Raising a lower bound with cutting planes, one fixed square at a time: 2 electrons in 3 orbitals of thymine with its C5–O6 bond stretched to 1.75 Å

Thymine (C₅H₆N₂O₂, SMILES Cc1c[nH]c(=O)[nH]c1=O, with its heavy atoms numbered from the left), with its C5–O6 bond stretched from 1.21 to 1.75 Å. Bond lengths in Å: C5–N7 1.37. We keep 2 electrons in 3 localized RHF/6-31G orbitals, and freeze the other 64. Filled in the mean field: 1 = σ(C5–O6). Empty: 2 = π*(C5–N7), 3 = σ*(C5–O6).

Let a_p and b_p remove an up and a down electron from orbital p, and E_pq = a_p†a_q + b_p†b_q. Then H = Σ h_pq E_pq + ½ Σ (pq|rs) (E_pq E_rs − δ_qr E_ps) is defined by these rounded integrals, with h_pq = h_qp and (pq|rs) = (qp|rs) = (rs|pq). Any others are set to zero. That can drop small repulsion integrals, apart from their mean field, which we add to h. With that and the rounding, this H is only a model of the active space. Energies are in millihartree.
h11 = −1258, h22 = −694, h33 = −666, h13 = −53
(11|11) = 625, (11|22) = 454, (11|33) = 561, (22|22) = 510, (22|33) = 373, (33|33) = 675
(12|12) = 43, (13|13) = 164, (23|23) = 21
(11|13) = 53, (22|13) = 106, (33|13) = −98
(12|23) = 28

E₀ is the lowest energy of this finite-basis H for 2 electrons with total spin 0. ⟨H⟩ is linear in the moments γ_pq = ⟨E_pq⟩ and Γ(pq|rs) = ⟨E_pq E_rs⟩ − δ_qr γ_ps, the spin-free one- and two-electron reduced density matrices (RDMs). As H is real, we can take the state to be real, with γ_pq = γ_qp and Γ(pq|rs) = Γ(rs|pq) = Γ(qp|sr). Minimizing ⟨H⟩ over all values of the moments that meet a chosen set of necessary conditions is a semidefinite program, and gives a lower bound (the variational 2-RDM method, or bootstrap).

Our operators are the excitations E_pq, the triplet excitations M_pq = √6 b_p†a_q, the singlet pairs S_pq = b_q a_p + b_p a_q, the triplet pairs T_pq = √6 a_q a_p, the hole pairs S† and T†, and c_p = √2 a_p and c†. The square roots only clear fractions. Averaging a state over all directions of its spin leaves γ and Γ unchanged, so we always do so, for trial states too. Then γ and Γ determine the averages of our operators' products. Normal ordering gives
⟨M_pq†M_rs⟩ = 3δ_pr γ_qs − Γ(qp|rs) − 2Γ(qs|rp)
⟨S_pq†S_rs⟩ = Γ(pr|qs) + Γ(ps|qr)
For holes, add 2δ_pq w_rs + 2δ_rs w_pq − δ_ps w_rq − δ_rq w_ps to each Γ(pq|rs), where w = δ − γ.

The N-representability conditions that we impose are:
- Sum rules, two for the number of electrons and one for the total spin: R = Σ γ_pp − 2, R_pq = Σ_r Γ(pq|rr) − γ_pq and V_pq = Σ_r Γ(pr|rq) − γ_pq are zero.
- Box bounds: 0 ≤ γ_pp ≤ 2, 0 ≤ Γ(pp|qq) ≤ 4, and any other γ is within ±1 and Γ within ±2.
- ⟨A†A⟩ ≥ 0 for each single operator A above.
- The square O†O has ⟨O†O⟩ ≥ 0 for every real combination O of the operators in a chosen basis, so that their moment matrix ⟨A†B⟩ is positive semidefinite. It has a block for each type of operator, and the constant 1 counts as type E. Complete blocks give the P (S, T), Q (S†, T†) and G (E, M) conditions. With only two electrons, P alone would already be exact.

This H is small enough to diagonalize, so we do that first. To make a trial state, we take the main kets of the exact lowest state, and optimize and round their amplitudes. This trial state, which we don't normalize, gives an upper bound. In its kets, pq creates the singlet pair a_p†b_q† + a_q†b_p†, and pp creates a_p†b_p†.
ψ = 200|11⟩ − 27|33⟩ − 7|22⟩ − 5|13⟩
Its energy is U ≈ −1914.941, and its correlation energy, counted from its first ket, is 24. The orbitals hold 1.96, 0.00 and 0.04 electrons. By the gap we mean U minus the lower bound, and by a gain or loss a rise or fall of the lower bound. We also solve with complete blocks beforehand, and use that bound and E₀ to judge our progress and decide when to stop.

We start with the operators that come nearest to annihilating ψ, those whose ⟨A†A⟩ in ψ is under 0.2 times its average over all states with this number and spin:
Block E: all but the constant, E11, E21 and E31
Block M: all but M21 and M31
Block S: all but S11
Block S†: S11†, S12†, S13†
Block T†: T12†, T13†
Block c: c2, c3
Block c†: c1†
The bound is then −2305.

Instead of enlarging the basis, we now add cutting planes: single conditions ⟨O†O⟩ ≥ 0, in which O has up to 3 terms with fixed coefficients. The most violated cut on a few operators is the lowest eigenvector of their moment matrix at the minimizer. We also try 1 − θ times that matrix plus θ times the trial state's, which favours an O that nearly annihilates ψ. The eigenvectors are scaled and rounded to integers.

If the square averages to −v at the minimizer and to s in ψ, then moving the minimizer a fraction v/(v + s) of the way to ψ satisfies the cut. So its gain has the ceiling gap × v/(v + s). At each step we search all the operators, in the basis or not, for small sets that give a violated cut, and shortlist up to ten by cheap estimates that use ψ. We make their cuts for θ = 0, 0.5, 0.8 and 0.95, and discard any that the minimizer satisfies. We try the rest by solving again, and keep the best. Those that we show or work through are picked afterwards: the winner, and a random sample that favours cuts from the same set. Choices are made before rounding, and ties or very near ties are broken arbitrarily. Gains, losses and computed bounds follow from the rounded gaps, so a very small gain or loss shows as zero. Moments, matrix entries, weights and other diagnostics are each rounded from unrounded values, so they can disagree in the last digits, or show as zero when small. Numbers are computed in floating point unless they are called proved. Proved bounds are rounded outwards, and the windows between them come from the printed numbers, as do percentages. By the minimizer we mean the optimal moments, taken near their analytic centre if they aren't unique.

The dual solution is a certificate: it writes ⟨H⟩ as the bound plus nonnegative terms, such as weighted squares. A term's slack is its value in ψ, so the slacks add up to the gap and show where the bound, or ψ, falls short. In a tight certificate, an operator's square can therefore have a large weight only if the operator nearly annihilates ψ. A certificate's split into squares isn't unique, so squares that we quote in different places can come from different splits.

Step 1. The gap is 390. We try 21 cuts, and show 5.
The minimizer has Γ(13|13) = −2 (−0.26 in ψ; coefficient 164 in ⟨H⟩, counting every term with this moment). For A = M13 and B = M31,
⟨A†A⟩ = 3γ33 − 2Γ(11|33) − Γ(13|31) = 0
⟨A†B⟩ = −3Γ(13|13) = 6, ⟨B†B⟩ = 3γ11 − 2Γ(11|33) − Γ(13|31) = 6
In ψ, these entries are 0.107; 0.794, 5.88.
θ | O | ⟨O†O⟩ | in ψ | ceiling | gain
0 | 2A − B | −18 | 3.1 | 333 | 246
0.8 | 3A − B | −30 | 2.1 | 364 | 273
0.95 | 5A − B | −54 | 0.6 | 386 | 295
0.95 | 4 S33 + 3 S22 + S11 | −52 | 0.5 | 386 | 213
0.8 | 3 S11† + S33† | −20 | 1.4 | 364 | 273
We keep the square of 5 M13 − M31. To see why M13 and M31 go together, note that M13|33⟩ = −M31|11⟩. These kets have amplitudes −27 and 200 in ψ, so they cancel in M13 − 0.14 M31. Its square averages to 0.0001 in ψ, against 0.11 for M13 alone.

Step 2. The gap is 94.9. We try 15 cuts, and show 6.
Slack in each block or other part of the certificate, leaving out any that rounds to zero: box bounds 84, single operators 3, E 1, M 1, cuts 4, S 1, S† 1.
The minimizer has Γ(12|12) = −2 (−0.07 in ψ; coefficient 43 in ⟨H⟩). For A = S11† and B = S22†,
⟨A†A⟩ = 4 − 4γ11 + 2Γ(11|11) = 0
⟨A†B⟩ = 2Γ(12|12) = −4, ⟨B†B⟩ = 4 − 4γ22 + 2Γ(22|22) = 4
In ψ, these entries are 0.076; −0.137, 4.00.
θ | O | ⟨O†O⟩ | in ψ | ceiling | gain
0 | 2A + B | −12 | 3.8 | 72 | 64.5
0.8 | 4A + B | −28 | 4.1 | 83 | 75.3
0.95 | 9A + B | −68 | 7.7 | 85 | 80.3
0.95 | 10 E12 + E21 | −38 | 0.8 | 93 | 81.7
0 | 9 M13 − M31 | −4.8 | 0.27 | 90 | 8.3
0.5 | 2 S22 + S11 | −12 | 3.4 | 74 | 64.5
We keep the square of 10 E12 + E21. Since E12 takes an electron from the nearly empty π*(C5–N7), it nearly annihilates ψ, and its square averages to only 0.0024 there.

Step 3. The gap is 13.16. We try 15 cuts, and show 6.
Terms with most slack, taking at most one from each block: the square of M13 − 0.2 M31 with weight 137 has 3.4; the square of S13 − 0.85 S33 − 0.57 S22 with weight 43 has 2.0; the square of E12 + 0.1 E21 with weight 215 has 1.8.
The minimizer has Γ(33|33) = 0 (0.04 in ψ). For A = S33 and B = S11,
⟨A†A⟩ = 2Γ(33|33) = 0
⟨A†B⟩ = 2Γ(13|13) = −0.40, ⟨B†B⟩ = 2Γ(11|11) = 4
In ψ, these entries are 0.0714; −0.529, 3.92.
θ | O | ⟨O†O⟩ | in ψ | ceiling | gain
0 | 9A + B | −3.2 | 0.18 | 12.5 | 8.39
0.5 | 8A + B | −2.4 | 0.03 | 13.0 | 9.41
0.95 | 15A + 2B | −8.0 | <0.01 | 13.2 | 10.02
0.8 | 8 E13 + E31 | −1.2 | 0.17 | 11.5 | 3.46
0.8 | 8 M13 − M31 | −3.6 | 0.04 | 13.0 | 4.59
0.5 | 17 S11† + 2 S33† + S22† | −14 | 1.2 | 12.1 | 8.85
We keep the square of 15 S33 + 2 S11. Note that S33|33⟩ = S11|11⟩. These kets have amplitudes −27 and 200 in ψ, so they cancel in S33 + 0.14 S11. Its square averages to 0.00010 in ψ, against 0.071 for S33 alone.

Step 4. The gap is 3.14. We try 22 cuts, and show 8.
The minimizer has Γ(13|13) = −0.32 (−0.26 in ψ; coefficient 164 in ⟨H⟩) and Γ(23|23) = −0.003 (0.009 in ψ; coefficient 21 in ⟨H⟩). For A = S22, B = S33 and C = S11,
⟨A†A⟩ = 2Γ(22|22) = 0.000
⟨A†B⟩ = 2Γ(23|23) = −0.0056, ⟨B†B⟩ = 2Γ(33|33) = 0.104
⟨A†C⟩ = 2Γ(12|12) = −0.196, ⟨B†C⟩ = 2Γ(13|13) = −0.648, ⟨C†C⟩ = 2Γ(11|11) = 3.89
In ψ, these entries are 0.005; 0.0185, 0.071; −0.137, −0.529, 3.92.
θ | O | ⟨O†O⟩ | in ψ | ceiling | gain
0 | 4A + 4B + C | −1.4 | 0.40 | 2.44 | 0.75
0.5 | 5A + 5B + C | −2.2 | 0.09 | 3.0 | 2.35
0.8 | 6A + 5B + C | −2.7 | 0.05 | 3.1 | 2.82
0.95 | 12A + 11B + 2C | −11 | <0.1 | 3.1 | 3.03
0.5 | 13 M13 − 2 M31 | −0.93 | 0.35 | 2.28 | 0.21
0 | 6 S33 + S11 | −0.16 | 0.14 | 1.67 | 0.15
0.95 | 29 S11† + 4 S33† + S22† | −8.1 | 0.33 | 3.0 | 1.68
0.95 | 7 S11† + S33† | −0.089 | 0.25 | 0.82 | 0.12
We keep the square of 12 S22 + 11 S33 + 2 S11. Since S33 takes an electron from the nearly empty σ*(C5–O6), it nearly annihilates ψ, and its square averages to only 0.071 there.

Step 5. The gap is 0.109. We try 20 cuts, and show 7.
Slack by part: cuts 0.103, M 0.002, S 0.004.
Terms with most slack: the square of M13 − 0.2 M31 with weight 3.4 has 0.085.
The minimizer has Γ(13|13) = −0.32 (−0.26 in ψ; coefficient 164 in ⟨H⟩). For A = M13 and B = M31,
⟨A†A⟩ = 3γ33 − 2Γ(11|33) − Γ(13|31) = 0.15524
⟨A†B⟩ = −3Γ(13|13) = 0.97026, ⟨B†B⟩ = 3γ11 − 2Γ(11|33) − Γ(13|31) = 5.8216
In ψ, these entries are 0.107132; 0.79357, 5.8783.
θ | O | ⟨O†O⟩ | in ψ | ceiling | gain
0 | 6A − B | −0.23 | 0.21 | 0.057 | 0.044
0.5 | 13A − 2B | −0.93 | 0.35 | 0.079 | 0.061
0.8 | 7A − B | −0.16 | 0.018 | 0.098 | 0.076
0.95 | 22A − 3B | −0.54 | 0.005 | 0.108 | 0.085
0.5 | 7 M13 + 6 M33 − M31 | −2.2 | 0.25 | 0.098 | 0.000
0.95 | 17 S33 − 14 S13 + 2 S11 | −6.7 | 0.01 | 0.109 | 0.000
0.5 | 13 S33 + 2 S11 | −0.62 | 0.24 | 0.079 | 0.061
We keep the square of 22 M13 − 3 M31.

With 5 cuts, the bound is −1914.965 and the gap is 0.024. We stop here, because the gap meets our target of 0.067. We did try 11 more cuts, which would have gained up to 0.005, but we leave them out. These are the cuts' weights in the final certificate, and what each is now worth:
step | gain when added | weight now | loss if removed now
1 | 295 | 0 | 0.000
2 | 81.7 | 0 | 0.000
3 | 10.02 | 0.52 | 0.190
4 | 3.03 | 0.45 | 2.966
5 | 0.085 | 0.16 | 0.085
Putting the cuts' terms into the basis instead (3 more operators), so that the solver can choose the coefficients, leaves a gap of 0.013.

For comparison, we can always take the most violated cut that we find, with θ = 0. To offset the factors √6, we divide the violations in blocks M, T and T† by 3 before comparing them. That gives these cuts and gaps: S11 + S22 + S33 → 261.1; 2 S33 + S11 → 79.6; 2 S22 + 2 S33 + S11 → 58.1; 4 S33 + S11 → 27.81; 4 S22 + 4 S33 + S11 → 17.06. After as many cuts, the search above had 0.024.

Completing every block, which gives all of P, Q and G, would leave a gap of 0.013. Adding the T1 and T2 conditions as well, ⟨O†O + OO†⟩ ≥ 0 for every cubic O, would leave 0.013.

For a proof in whole numbers, we take the conditions that we chose, and leave out operators or split blocks wherever that loses little. We then search for whole numbers near their sum-of-squares certificate for 400⟨H⟩, by lattice reduction and simulated annealing, having found nothing good enough for 10⟨H⟩, 20⟨H⟩, 40⟨H⟩ or 100⟨H⟩. Each Gram matrix Z below is given by its lower triangle. It is positive semidefinite, since in Gaussian elimination every pivot is positive, and so Σ Z_AB ⟨A†B⟩ ≥ 0.

S23: 72898
S12: 16200 47813
Pivots: 72898, 44213

S13: 143029
S22: 5600 77748
S33: −30200 −21528 11768
Pivots: 143029, 77529, 52

Single squares, with |O|² = O†O: 68|22 M13 − 3 M31|² + 191|15 S33 + 2 S11|² + 179|12 S22 + 11 S33 + 2 S11|²
Sum rules: −382996 R + 127050 R11 + 52400 R13 − 79572 R22 + 21091 R33 − 5010 V11 − 10000 V13 − 25603 V22 − 38895 V33
Subtract the averages of all these from 400⟨H⟩. For example, these coefficients of 400⟨H⟩ split as follows:
γ13: −42400 = −42400 (sum rules)
Γ(11|13): 42400 = 42400 (sum rules)
Γ(12|12): 17200 = 17184 (single squares) + 16 (remainder)
Γ(12|21): 17200 = 47813 (S) − 30613 (sum rules)
Γ(12|23): 22400 = 32400 (S) − 10000 (sum rules)
Γ(12|32): 22400 = 22400 (S)
Γ(13|13): 65600 = 65600 (single squares)
Γ(13|31): 65600 = −33524 (single squares) + 143029 (S) − 43905 (sum rules)
Γ(13|33): −78400 = −120800 (S) + 42400 (sum rules)
Γ(23|23): 8400 = 94512 (single squares) − 86112 (S)
The remainder is −765992 + 221γ22 + 56γ33 + 86309Γ(11|22) + 278Γ(11|33) + 16Γ(12|12) + 127Γ(22|22) + 134783Γ(22|33), which by the box bounds is at least −766024.
So E₀ ≥ −766024/400. The computed bound was −1914.965, so this shorter proof gives up 0.095.

With the trial state, we have proved −1915.060 ≤ E₀ ≤ −1914.940, a window of 0.120, or 0.50% of ψ's correlation energy. Our earlier diagonalization gave E₀ ≈ −1914.954, so the lower bound is off by 0.106 and the upper by 0.014.